Sum-rule bounds on the polarizability of HOO⁺

HOO⁺ lies in the yz plane, with z pointing from O to O′ and H on the +y side. It has O–H = 1.03 Å, O–O′ = 1.19 Å and ∠HOO′ = 112°. Ĥ is the Coulomb Hamiltonian of 8 electrons (8 more are frozen) in 8 orbitals: 5a′² 6a′² 1a″² 7a′² of Hartree–Fock (RHF) in aug-cc-pVDZ, and the 4 virtual combinations spanning their coupled response to an electric field along z. Its rounded integrals define a finite-basis problem, not the continuum one. Energies are in Eh, with totals counted from E(RHF) = −149.764 Eh. The Fock levels are 5a′ −1.228 (47% on O), 6a′ −1.147 (54% on O′), 1a″ −1.061 (65% on O), 7a′ −0.905 (63% on O′), v₁ −0.341 (65% on O′), v₂ 0.054, v₃ 0.205 and v₄ 0.555. Percentages are uncertified weights of orbitals on atoms and, below, of vectors in excitations i → a of the RHF determinant (only the largest are listed).

ψ is the lowest of 924 ¹A′ states (in Cs). An excited state n, at ω above it, has strength s = |⟨n|Z|ψ⟩|², where Z sums the electrons' coordinates. Bound α_zz = 2Σs/ω in atomic units, from the sums m_k = Σsωᵏ, which are expectation values in ψ, and a sharp floor under ω. Bounds are rounded outwards. Widths are taken from the printed bounds; other table entries, intermediate steps and diagnostics use unrounded values.

Z takes ψ into 923 excited ¹A′ states, as 36% 1a″ → v₁, 18% 6a′ → v₃ and 11% 6a′ → v₂. The lowest (91% 7a′² → v₁²) has ω ≥ Δ = 0.184. Both ψ and Δ come from an untimed diagonalization, and are then verified. The sums are m₀ = 3.76249, m₁ = 2.88015, m₂ = 2.43450 and m₃ = 2.25986. Putting every ω at Δ gives Unsöld's α_zz ≤ 2m₀/Δ = 7.5250/0.184 ≈ 40.9. The mean is a₁ = m₁/m₀ = 0.76549, so by convexity α_zz ≥ 7.5250/0.76549 ≈ 9.83. With the variance b₁² = m₂/m₀ − a₁² ≈ 0.06107, the worst case is a 2×2 matrix with elements a₁, b₁ and a* that has one level at Δ. That needs a* = 0.184 + 0.06107/(0.76549 − 0.184) ≈ 0.2890, so α_zz ≤ 7.5250/(0.76549 − 0.06107/0.2890) ≈ 13.58. From m₃ the true element is a₂ ≈ 0.9591, and 7.5250/(0.76549 − 0.06107/0.9591) ≈ 10.7 is a lower bound again. In general the sums through m_2k fix k Lanczos steps, and α_zz = 2m₀/(a₁ − b₁²/(a₂ − b₂²/…)). As the derivatives of 1/ω alternate in sign, this is too low when cut off after a_k (Gauss), and too high when closed by the a* that puts a pole at Δ (Radau):
k | a_k | b_k | a* | α_zz ≥ | ≤ | width/middle
1 | 0.7655 | 0.2471 | 0.2890 | 9.83 | 13.58 | 32%
2 | 0.9591 | 0.5535 | 0.6411 | 10.7 | 11.8 | 9.8%
3 | 1.962 | 0.5928 | 0.4499 | 10.91 | 11.10 | 1.7%
4 | 2.422 | 1.243 | 0.9676 | 10.933 | 10.984 | 0.47%
5 | 2.751 | 1.418 | 1.311 | 10.940 | 10.960 | 0.18%
6 | 3.783 | 1.624 | 1.251 | 10.9423 | 10.9493 | 0.064%
7 | 3.491 | 1.959 | 1.897 | 10.9431 | 10.9464 | 0.030%

The 7 steps take 8 ms. At k = 2, Gauss puts the rounded strengths 2.568 at 0.597 and 1.195 at 1.128, and Radau 0.257 at 0.184, 3.190 at 0.746 and 0.315 at 1.436. The uncertified spectrum's main lines are 0.811 at 0.468 (57% 1a″ → v₁), 0.334 at 0.490 (55% 6a′ 7a′ → v₁²) and 0.533 at 0.934 (42% 6a′ → v₃). Radau's pole at Δ gives 24% of its bound, but the real level only 0.16% of α_zz. The upper side has 79% of the unrounded slack. The oscillator strengths sum to 2m₁ = 5.76, against 8 active electrons.

For comparison, coupled Hartree–Fock with all electrons and all of aug-cc-pVDZ gives α_zz = 12.8 (uncertified). At a frequency ν < 0.184, 2/ω becomes 1/(ω − ν) + 1/(ω + ν). At k = 7, the ν² coefficient of α_zz lies in [31.23, 31.75], and α_zz(ν) in:
ν | k = 1 | k = 2 | k = 7
0.055 | [9.88, 14.23] | [10.8, 12.2] | [11.0387, 11.0438]
0.11 | [10.0, 17.2] | [11.0, 13.6] | [11.338, 11.355]
0.17 | [10.3, 50.4] | [11.5, 28.6] | [11.95, 12.15]

Changing ∠HOO′ from 112°, with new orbitals:
∠HOO′ | Δ | m₀ | a₁ | b₁ | α_zz at k = 1 | at k = 7
90° | 0.197 | 3.562 | 0.7877 | 0.242 | [9.04, 12.07] | [10.0265, 10.0300]
120° | 0.170 | 3.848 | 0.7559 | 0.247 | [10.1, 14.5] | [11.3384, 11.3415]
140° | 0.129 | 4.023 | 0.7308 | 0.242 | [11.0, 17.1] | [12.2452, 12.2485]
160° | 0.094 | 4.042 | 0.7159 | 0.216 | [11.2, 18.4] | [12.3435, 12.3527]

So α_zz rises at each step from 90° to 160°.